Bounds on the magnetization of the extended Hubbard model on the two-leg ladder with flux π at n = 1/2

Spin-½ electrons move on an infinite one-dimensional lattice with sites A and B in each cell. Each cell's bonds, with the far end's cell offset in brackets, are of two types:
  α: A–A(1), with t = 1; B–B(1), with t = −1
  β (rungs): A–B, with t = 1.5
Each site has three bonds.

  H = Σ_bonds [−t T_ij + V n_i n_j] + Σ_sites U d_i,

with T_ij = Σ_σ (c†_iσ c_jσ + h.c.), n_i = n_i↑ + n_i↓ and d_i = n_i↑ n_i↓. Here V = 0.5 and U = 4. There are n = 1/2 electrons per site, or 1 per cell. Let m be twice the total Sᶻ per site, and e(m) the lowest energy per site at that m. How large can m be in a ground state, with and without a field term −b m?

Bounds are rounded outwards (lower ones down, upper ones up), and the lines' intercepts down. Percentages come from the printed numbers.

Lower bounds come from Anderson's argument. In a symmetry-averaged state equivalent terms have equal means, so one cell of H − μ Σ n_i − 2bSᶻ has the same mean as any cluster operator h with the same total coefficient for each type of term. That mean is at least the lowest level of h over all particle numbers. All sites are equivalent. Symmetries may change signs of c, so within a type a hopping on a bond of opposite t counts with a minus sign. The coefficients are optimized on the sites A0 A1 B1 A2, and then on A0 B0 A1 B1 A2 B2 A3, there with T_ij and S_i·S_j allowed on further pairs (S_i the spin at i), in 6 s a point. Sites are named by position, so B1 is site B of cell 1. Upper bounds are from matrix-product states of bond dimension up to 56. The gap between the two is given relative to the energy 1.104 that the lowest trial state gains over uncorrelated sites, filled at random so as to minimize just the on-site terms. These have energy 0.188.

At m = 1/10, with sites numbered from 1 as listed, the coefficients on four sites, at μ = −1.01 and b = 1.03, round to
  h = −2(T_12 + T_24)/2 − 1.5 T_23 + 0.55(d_1 + d_4)/2 + 5.72 d_2 + 1.73 d_3 + (n_1 n_2 + n_2 n_4)/2 + 0.5 n_2 n_3 + 0.53(n_1 + n_4)/2 + 1.11 n_2 + 0.38 n_3 − 1.86(Sᶻ_1 + Sᶻ_4)/2 − 1.22 Sᶻ_2 − 1.04 Sᶻ_3.
With 0, 1, 2, … electrons the lowest levels are about 0.00, −1.923, −1.927, −1.930, −1.53, −0.34, 1.79, 7.07, 18.04. The proved minimum gives e ≥ [−1.9299 − 1.01 + 1.03 × 0.2]/2 ≥ −1.367. A separate certificate, not shown, has less rounded coefficients, and its own minimum over all particle numbers gives −1.364.

At m = 1/3, the coefficients on four sites, at μ = −0.65 and b = 1.15, round to
  h = −2(T_12 + T_24)/2 − 1.5 T_23 − 0.13(d_1 + d_4)/2 + 6.7 d_2 + 1.43 d_3 + (n_1 n_2 + n_2 n_4)/2 + 0.5 n_2 n_3 + 0.47(n_1 + n_4)/2 + 0.47 n_2 + 0.36 n_3 − 1.92(Sᶻ_1 + Sᶻ_4)/2 − 1.61 Sᶻ_2 − 1.07 Sᶻ_3.
The levels are about 0.00, −2.334, −2.337, −2.336, −2.17, −1.31, 0.53, 5.14, 16.60. The proved minimum gives e ≥ [−2.3368 − 0.65 + 1.15 × 2/3]/2 ≥ −1.111. A separate certificate with less rounded coefficients gives −1.109.

The table's other lower bounds, including all those on 7 sites, come from separate certificates that are not shown. Unless stated otherwise, what follows uses the better lower bound in each row. Full polarization is m = 1/2. Each certificate holds at every m, as a line of slope b below e(m).
m | lower bound, 4 sites | lower bound, 7 sites | upper bound | gap | the better bound's line
0 | −1.458 | −0.989 | −0.916 | 6.6% | −0.989
1/10 | −1.364 | −0.985 | −0.914 | 6.4% | −0.991 + 0.06m
1/6 | −1.294 | −0.981 | −0.912 | 6.3% | −0.994 + 0.075m
1/4 | −1.203 | −0.974 | −0.908 | 6.0% | −1 + 0.101m
3/10 | −1.147 | −0.968 | −0.905 | 5.7% | −1.005 + 0.121m
1/3 | −1.109 | −0.964 | −0.903 | 5.5% | −1.011 + 0.14m
1/2 | −0.914 | −0.910 | −0.892 | 1.6% | –
At full polarization any large enough b will do, so no line is listed.

Without a field, no line may lie above a trial energy at the ground state's m. Here the state with m = 0 reaches −0.916, and the table's lines give no useful limit on m. By convexity and spin reversal e(0) is the minimum, so full polarization costs at least −0.910 + 0.916 = 0.006 and at most −0.892 + 0.989 = 0.097 per site. To beat the state with m = 0, saturation needs b ≥ (−0.910 + 0.916)/0.5 ≥ 0.012.

Convexity also brackets the field that holds a given m between chords (lower limits under 0.01 are left out):
  m = 1/10: b ≤ (−0.892 + 0.985)/0.4 ≤ 0.24
  m = 1/6: b ≤ (−0.892 + 0.981)/(1/3) ≤ 0.27
  m = 1/4: b ≤ (−0.892 + 0.974)/0.25 ≤ 0.33
  m = 3/10: b ≤ (−0.892 + 0.968)/0.2 ≤ 0.38
  m = 1/3: b ≤ (−0.892 + 0.964)/(1/6) ≤ 0.44